31 particles with the Yukawa repulsion exp(−2r)/r in a periodic 3D cell

31 identical classical particles lie in a periodic cell of volume 31, which is a right prism over a 60° rhombus, with c/a = √(8/3). They and their images interact by v(r) = exp(−2r)/r. Enclose e₀, the least value of the energy per particle e.

Bounds are rounded outwards (lower ones down, upper ones up). Gaps come from the printed bounds.

The edges are 2.799, 2.799, 4.57, and the wave exp(2πik·x) with indices (n₁ n₂ n₃) has k² = q/187.979, where q = 32n₁² + 32n₂² + 9n₃² − 32n₁n₂. Take Ewald's split v = s + w with s = ∫ exp(−τr²) exp(−1/τ) dτ/√(πτ) over τ > π, and let a hat denote the Fourier transform. Then e = b + ½ Σ s(r) + ½ Σ m ŵ(k). The first sum is over a particle's partners and images, averaged over particles, and the second over k ≠ 0, with m = |Σ exp(2πik·x)|²/961. The constant is b = [ŵ(0) − w(0)]/2 = 0.84012. Both sums are nonnegative, so e₀ ≥ 0.8401.

A Bravais lattice fits if its reciprocal basis has integer indices with determinant ±31. The best found are:
basis | q | first three r (partners) | ½ Σ s | ½ Σ m ŵ | e, at most
(2 −1 1) (1 3 1) (1 −1 −4) | 233, 233, 240 | 1.044 (2), 1.104 (2), 1.112 (2) | 0.02099 | 0.02019 | 0.8813
(1 −1 −3) (3 2 0) (1 0 5) | 177, 224, 257 | 1.028 (2), 1.036 (2), 1.119 (2) | 0.0233 | 0.0231 | 0.8866
(1 0 4) (2 −1 −1) (1 3 0) | 176, 233, 224 | 1.052 (2), 1.053 (2), 1.059 (2) | 0.0245 | 0.0243 | 0.8890
(1 2 −3) (2 −1 1) (2 2 3) | 177, 233, 209 | 1.004 (2), 1.02 (2), 1.131 (2) | 0.0249 | 0.0244 | 0.8895
None of 304 numerical descents beats the first.

Following Delsarte and Yudin, move a function g(x) = Σ g_k cos(2πk·x)/31 from the first sum to the second. Both stay nonnegative if g lies below s summed over images and g_k ≥ −ŵ(k), and the bound rises by [g₀ − g(0)]/2. Linear programs find g, and Taylor bounds on boxes prove the inequality. Gaps are relative to the 0.0412 between b and the upper bound. Unused waves have g_k = 0, so their ½ Σ m ŵ is dropped, which is listed for the best trial on the same scale. The relaxed (dual) optimum can give an unused wave an impossible m ≤ −0.002, and the first with k² < 5.5 is named.
q up to | waves | lower bound | gap | dropped | violated | seconds
68 | 34 | 0.8466 | 84% | 49% | m(0 0 3) = −0.65 | 0.1
137 | 96 | 0.8562 | 61% | 49% | m(0 0 4) = −0.54 | 0.2
225 | 160 | 0.8586 | 55% | 35% | m(0 0 6) = −0.29 | 0.3
452 | 524 | 0.8780 | 8.0% | under 0.1% | m(4 2 3) = −0.010 | 0.9
689 | 940 | 0.8782 | 7.5% | under 0.1% | m(5 5 1) = −0.021 | 2.8
905 | 1388 | 0.8783 | 7.3% | under 0.1% | m(1 1 10) = −0.13 | 11
So 0.8783 ≤ e₀ ≤ 0.8813.

Some waves of the best certificate, with m averaged over those related by symmetry (uncertified; 0 means zero within the solvers' tolerance):
indices | number | q | k | ŵ | ŵ + g_k | m, relaxed | m, trial
(0 0 1) | 2 | 9 | 0.219 | 1.34 | 1.37 | 0 | 0
(1 1 0) | 6 | 32 | 0.413 | 0.499 | 0.514 | 0 | 0
(0 0 2) | 2 | 36 | 0.438 | 0.433 | 0.444 | 0 | 0
(2 2 0) | 6 | 128 | 0.825 | 0.0349 | 0.0249 | 0 | 0
(2 1 2) | 12 | 132 | 0.838 | 0.0317 | 0.0214 | 0 | 0
(2 2 1) | 12 | 137 | 0.854 | 0.0283 | 0.0184 | 0 | 0
(0 0 4) | 2 | 144 | 0.875 | 0.0241 | 0.0136 | 0 | 0
(2 2 2) | 12 | 164 | 0.934 | 0.0153 | 0.00656 | 0 | 0
(1 1 4) | 12 | 176 | 0.968 | 0.0118 | 0.0036 | 0 | 0
(2 1 3) | 12 | 177 | 0.970 | 0.0115 | 0.0032 | 0 | 0
(2 2 3) | 12 | 209 | 1.054 | 0.00580 | 0 | 0.048 | 0.17
(3 2 0) | 12 | 224 | 1.092 | 0.00424 | 0 | 0.10 | 0
(0 0 5) | 2 | 225 | 1.094 | 0.00415 | 0 | 0.038 | 0
(3 2 1) | 24 | 233 | 1.113 | 0.00352 | 0 | 0.097 | 0.17
(2 1 4) | 12 | 240 | 1.130 | 0.00304 | 0 | 0.23 | 0.17
(1 1 5) | 12 | 257 | 1.169 | 0.00215 | 0 | 0.12 | 0.17
(3 2 2) | 24 | 260 | 1.176 | 0.00202 | 0 | 0.13 | 0.083
(2 2 4) | 12 | 272 | 1.203 | 0.00159 | 0 | 0.12 | 0
(3 3 0) | 6 | 288 | 1.238 | 0.00115 | 0 | 0.073 | 0
(3 3 1) | 12 | 297 | 1.257 | 0.000962 | 0.00031 | 0 | 0
(3 3 4) | 12 | 432 | 1.516 | 7.06×10⁻⁵ | 0.00051 | 0 | 0.17
Over all waves, and from unrounded values, the trial's ½ Σ (ŵ + g_k) m is 27% of the gap, with 17% from (3 3 4), and its pairs' s − g is the rest.

The infinite fcc crystal has e = 0.8802. That lies within the enclosure, so no frustration is proved.